Sharing out the kinetic energy in Li₂H₄⁹⁺ as a piece of the simple cubic lattice

Nuclei 1–6, of charges 3, 1, 1, 3, 1, 1, are fixed at (0,1,1), (1,0,0), (1,1,0), (1,1,1), (1,2,0) and (2,1,1). An electron in ℝ³, at distances r₁, …, r₆ from them, has H = −½Δ − 3/r₁ − 1/r₂ − 1/r₃ − 3/r₄ − 1/r₅ − 1/r₆ in atomic units. How well do fragments of fewer than 6 nuclei bound its ground energy E from below?

Bounds are rounded outwards (lower ones down, upper ones up). Gaps, and the percentages of them closed, come from the printed bounds.

The point group Cs makes the sites within {2,5} equivalent. The distances are
site | to 1 | to 2 | to 3 | to 4 | to 5 | to 6
1 | 0 | 1.73 | 1.41 | 1 | 1.73 | 2
2 | 1.73 | 0 | 1 | 1.41 | 2 | 1.73
3 | 1.41 | 1 | 0 | 1 | 1 | 1.41
4 | 1 | 1.41 | 1 | 0 | 1.41 | 1
6 | 2 | 1.73 | 1.41 | 1 | 1.73 | 0

If H is an average of Hamiltonians with charges on fewer sites, E is at least the average of their ground energies, since H's ground state is a trial state for each of these fragments. If each fragment's weight is shared among its images under Cs, it's enough to match the total charges 3 on {1}, 2 on {2,5}, 1 on {3}, 3 on {4} and 1 on {6}. Single atoms do best with charge 10 each and the weights 3/10, 1/5, 1/10, 3/10 and 1/10, which gives E ≥ −50. For more sites, a search with linear programs picks weights, and charges in steps of 0.5. Beyond pairs it skips some sets of sites, favouring the most spread out. Pairs are certified in spheroidal coordinates, larger fragments by Birman–Schwinger.

With nearest-neighbour pairs:
−½Δ − 6/r₁ − 4.5/r₄ (sites 1 apart) ≥ −22.56, weight 1/2
−½Δ − 6/r₂ − 3/r₃ (sites 1 apart) ≥ −21.02, weight 1/3
−½Δ − 4.5/r₄ − 6/r₆ (sites 1 apart) ≥ −22.56, weight 1/6
The charges add up: (1/2)(6) = 3 on {1}; (1/3)(6) = 2 on {2,5}; (1/3)(3) = 1 on {3}; (1/2)(4.5) + (1/6)(4.5) = 3 on {4}; (1/6)(6) = 1 on {6}. So E ≥ −(1/2)(22.56) − (1/3)(21.02) − (1/6)(22.56) ≥ −22.05.

With all pairs:
−½Δ − 5/r₁ − 5/r₃ (sites 1.41 apart) ≥ −16.17, weight 1/5
−½Δ − 5/r₁ − 5/r₄ (sites 1 apart) ≥ −18.12, weight 1/5
−½Δ − 5/r₁ − 5/r₆ (sites 2 apart) ≥ −15.02, weight 1/5
−½Δ − 5/r₂ − 5/r₄ (sites 1.41 apart) ≥ −16.17, weight 2/5
The charges add up: (1/5)(5) + (1/5)(5) + (1/5)(5) = 3 on {1}; (2/5)(5) = 2 on {2,5}; (1/5)(5) = 1 on {3}; (1/5)(5) + (2/5)(5) = 3 on {4}; (1/5)(5) = 1 on {6}. So E ≥ −(1/5)(16.17) − (1/5)(18.12) − (1/5)(15.02) − (2/5)(16.17) ≥ −16.33.

With triples:
−½Δ − 2.5/r₁ − 2.5/r₂ − 4/r₄ (sites 1.73, 1, 1.41 apart) ≥ −12.41, weight 1/2
−½Δ − 3/r₁ − 3/r₂ − 4/r₄ ≥ −13.34, weight 1/4
−½Δ − 4/r₁ − 4/r₃ − 4/r₆ (sites 1.41, 2, 1.41 apart) ≥ −13.87, weight 1/4
The charges add up: (1/2)(2.5) + (1/4)(3) + (1/4)(4) = 3 on {1}; (1/2)(2.5) + (1/4)(3) = 2 on {2,5}; (1/4)(4) = 1 on {3}; (1/2)(4) + (1/4)(4) = 3 on {4}; (1/4)(4) = 1 on {6}. So E ≥ −(1/2)(12.41) − (1/4)(13.34) − (1/4)(13.87) ≥ −13.01.

With quadruples allowed, the search finds nothing better than −13.01.

All 6 nuclei together, with 10 Sturmian shells each, give −11.296 ≤ E ≤ −11.195 in 1.5 s. Gaps are measured from −11.195.
fragments | site sets tried | lower | gap/(−E) | previous gap closed | added time
atoms | 5 | −50 | 347% | – | –
nearest-neighbour pairs | 4 | −22.05 | 97% | 72% | 0.3 s
all pairs | 11 | −16.33 | 46% | 53% | 0.2 s
triples | 9 | −13.01 | 16% | 65% | 8.5 s
quadruples | 7 | −13.01 | 16% | 0% | 24 s

By weight, the chosen pairs are 1.45 apart, against 1.44 over all 15 pairs. Searching again without one pair and its equivalents takes −16.33 to −20.52 for {1,4}, −16.88 for {2,4}, −16.81 for {1,6} and −16.58 for {1,3}. The pair bound lets each fragment choose its own state, with these uncertified moments:
state | ⟨−½Δ⟩ | ⟨1/r⟩ at 1 | ⟨1/r⟩ at 2,5 | ⟨1/r⟩ at 3 | ⟨1/r⟩ at 4 | ⟨1/r⟩ at 6
{1,3}, charges 5, 5 | 11.9 | 2.81 | – | 2.81 | – | –
{1,4}, charges 5, 5 | 11.0 | 2.91 | – | – | 2.91 | –
{1,6}, charges 5, 5 | 12.4 | 2.74 | – | – | – | 2.74
{2,4}, charges 5, 5 | 11.9 | – | 2.81 | – | 2.81 | –
all 6 | 4.3 | 1.54 | 0.702 | 0.997 | 2.58 | 0.836
On average they pay 11.8 of kinetic energy for 28.1 of attraction, where the real state pays 4.3 for 15.5.

The nuclei repel by at least 30.68, so the −22.05 from nearest-neighbour pairs, unlike the atoms' bound, puts this geometry above −4.5, the energy of Li²⁺ and 5 distant bare nuclei.